Stretching zero-point energy of methylcyanamide

Consider the 7 bonds of methylcyanamide (SMILES CNC#N), leaving out all other motion: 1 is C–N (1.461 Å, a = 1.87 Å⁻¹); 2 is C–N (1.336 Å, a = 2.02 Å⁻¹); 3 is C–N (1.165 Å, a = 2.19 Å⁻¹); 4 is C–H (1.105 Å, a = 1.97 Å⁻¹); 5 is C–H (1.099 Å, a = 1.93 Å⁻¹); 6 is C–H (1.099 Å, a = 1.93 Å⁻¹); 7 is N–H (1.016 Å, a = 2.16 Å⁻¹). With Δrᵢ a bond's extension and aᵢ its Morse parameter, let xᵢ = aᵢΔrᵢ ∈ ℝ, pᵢ = −i∂/∂xᵢ and yᵢ = 1 − exp(−xᵢ). Wilson's kinetic matrix and B3LYP/def2-SVP force constants, rounded and without couplings under 0.4%, give symmetric matrices g and f. In cm⁻¹, H = p·gp + y·fy, with

p·gp = 9.122p₁² + 10.64p₂² + 12.51p₃² + 70.37p₄² + 67.54(p₅² + p₆²) + 83.66p₇² − 4.642p₁p₂ − 4.07p₁p₄ − 3.286p₁p₅ − 3.356p₁p₆ − 4.355p₁p₇ − 12.42p₂p₃ − 4.445p₂p₇ − 3.45p₄p₅ − 3.38p₄p₆ − 3.24p₅p₆,
y·fy = 38350y₁² + 51360y₂² + 99310y₃² + 33120y₄² + 36230y₅² + 36360y₆² + 38810y₇² + 3360y₁y₂ − 1070y₁y₃ + 2952y₁y₄ + 1459y₁y₅ + 1483y₁y₆ + 638.2y₁y₇ + 5886y₂y₃ − 368y₂y₄ + 1712y₂y₇ − 990.6y₃y₇ + 461.9y₄y₅ + 459.7y₄y₆.

Bound its lowest eigenvalue E. All claims are about this model, not about experiment.

Bounds, including any figure marked "at least", are rounded outwards (lower ones down, upper ones up); within lower bounds, ε and d·η/2 are rounded up, and the bonds' energies down. The percentages below come from the printed numbers.

Uncoupled, each bond would be a Morse oscillator with energy √(gᵢᵢfᵢᵢ) − gᵢᵢ/4, in all 589.183 + 736.576 + 1111.488 + 1509.056 + 1547.396 + 1550.200 + 1780.985 = 8824.884. Since |2gᵢⱼpᵢpⱼ| ≤ ε(gᵢᵢpᵢ² + gⱼⱼpⱼ²) for ε = |gᵢⱼ|/√(gᵢᵢgⱼⱼ), and likewise for f, paying for the cross terms leaves the shares (0.469, 0.15, 0.461, 0.868, 0.883, 0.883, 0.846) of the gᵢᵢ and (0.862, 0.895, 0.941, 0.939, 0.973, 0.973, 0.963) of the fᵢᵢ. So E ≥ 374.99 + 270.45 + 732.68 + 1362.99 + 1435.03 + 1437.63 + 1608.71 = 7222.48, and with one quantum in bond 2 the next level is at least 7761.01.

Completing a square with any vector field F(x) gives p·gp ≥ div F − F·g⁻¹F. Take F = N(y − η) for a matrix N with diagonal d, so that div F = Σdᵢ(1 − yᵢ), and put η = f⁻¹d/2. What remains is a quadratic form, and

E ≥ tr N − d·η/2 whenever f − Nᵀg⁻¹N ⪰ 0.

For N = diag(381.2, 357, 751.5, 1457.5, 1492.9, 1495.2, 1685.8) that matrix has the pivots 20500, 32200, 22600, 2540, 2540, 1720, 1.51, and E ≥ 7621.1 − 67.01. The choice N = √(gf) makes the matrix vanish. Its trace is half the sum of the harmonic frequencies 1000.2, 1300.8, 2374.7, 3024.1, 3117.7, 3168.8, 3604.0, which before their rounding is at least 8795.20. It has d = (577.14, 680.47, 1081.73, 1525.35, 1563.51, 1566.30, 1800.70) and η = (0.00547, 0.00583, 0.00542, 0.0225, 0.0213, 0.0213, 0.0231), whose unrounded values give d·η/2 ≤ 77.81.

From above, take the product of exp(−bᵢ(1 − mᵢ)xᵢ + bᵢyᵢ), with b = (64.84, 69.48, 89.1, 21.69, 23.16, 23.2, 21.54) and means ⟨y⟩ = m = (0.00563, 0.00639, 0.00557, 0.0225, 0.0213, 0.0213, 0.0231). Its energy is 4373.98 (kinetic) + 4374.31 (variances) + 78.42 (m·fm). Ritz's method multiplies it by polynomials in y. Each distance below is to the best opposite bound, 8717.39 or 8717.71, relative to the anharmonic correction 77.81.

method | bound | distance | time
N diagonal | ≥ 7554.09 | 1500% | 30 ms
N on bonds that meet (27 entries) | ≥ 8685.0 | 42% | 60 ms
N full (49 entries) | ≥ 8717.39 | 0.41% | 20 ms
degree 0 (1 function) | ≤ 8826.8 | 141% | 40 ms
degree 2 (36 functions) | ≤ 8725.6 | 11% | 60 ms
degree 4 (330 functions) | ≤ 8718.35 | 1.2% | 70 ms
degree 6 (1716 functions) | ≤ 8717.76 | 0.48% | 100 ms
degree 8 (6435 functions) | ≤ 8717.71 | 0.41% | 300 ms

Temple's inequality cannot start, since 7761.01 is 957 below the trial energy. So 8717.39 ≤ E ≤ 8717.71 for methylcyanamide, and the uncoupled value is too high by at least 100.

Forcing some entries of N to zero, and maximizing its trace again, shows what the 5 kinds of pair with the largest |NᵢⱼNⱼᵢ| are worth; the loss is the fall in the lower bound. Couplings are relative to the geometric mean of the diagonal, and the correlation of the y's is the Ritz state's.

pairs | bonds | in g | in f | correlation | loss
(2,3) | C–N, C–N | −0.538 | 0.041 | −0.307 | 470
(1,2) | C–N, C–N | −0.236 | 0.038 | −0.152 | 120
(1,7) | C–N, N–H | −0.079 | 0.008 | −0.038 | 68
(2,7) | C–N, N–H | −0.074 | 0.019 | −0.046 | 28
(1,3) | C–N, C–N | 0 | −0.009 | −0.008 | 21

For other masses, recalculate the full N, and the Ritz value at degree 8 with b and m adapted to the new g. A deuteron on bond 4 makes g₄₄ = 37.94 and 8317.90 ≤ E ≤ 8318.22. A deuteron on bond 5 makes g₅₅ = 36.41 and 8308.14 ≤ E ≤ 8308.45. A deuteron on bond 6 makes g₆₆ = 36.41 and 8307.36 ≤ E ≤ 8307.68. A deuteron on bond 7 makes g₇₇ = 44.67 and 8238.71 ≤ E ≤ 8239.04. In this model deuterium therefore prefers bond 7 (N–H), by at least 68 cm⁻¹.

Gaps and ratios use the printed bounds unless stated. Intermediate decimals and uncertified values are each rounded from full precision. The final lower bound is that of the full N, kept to eight decimals.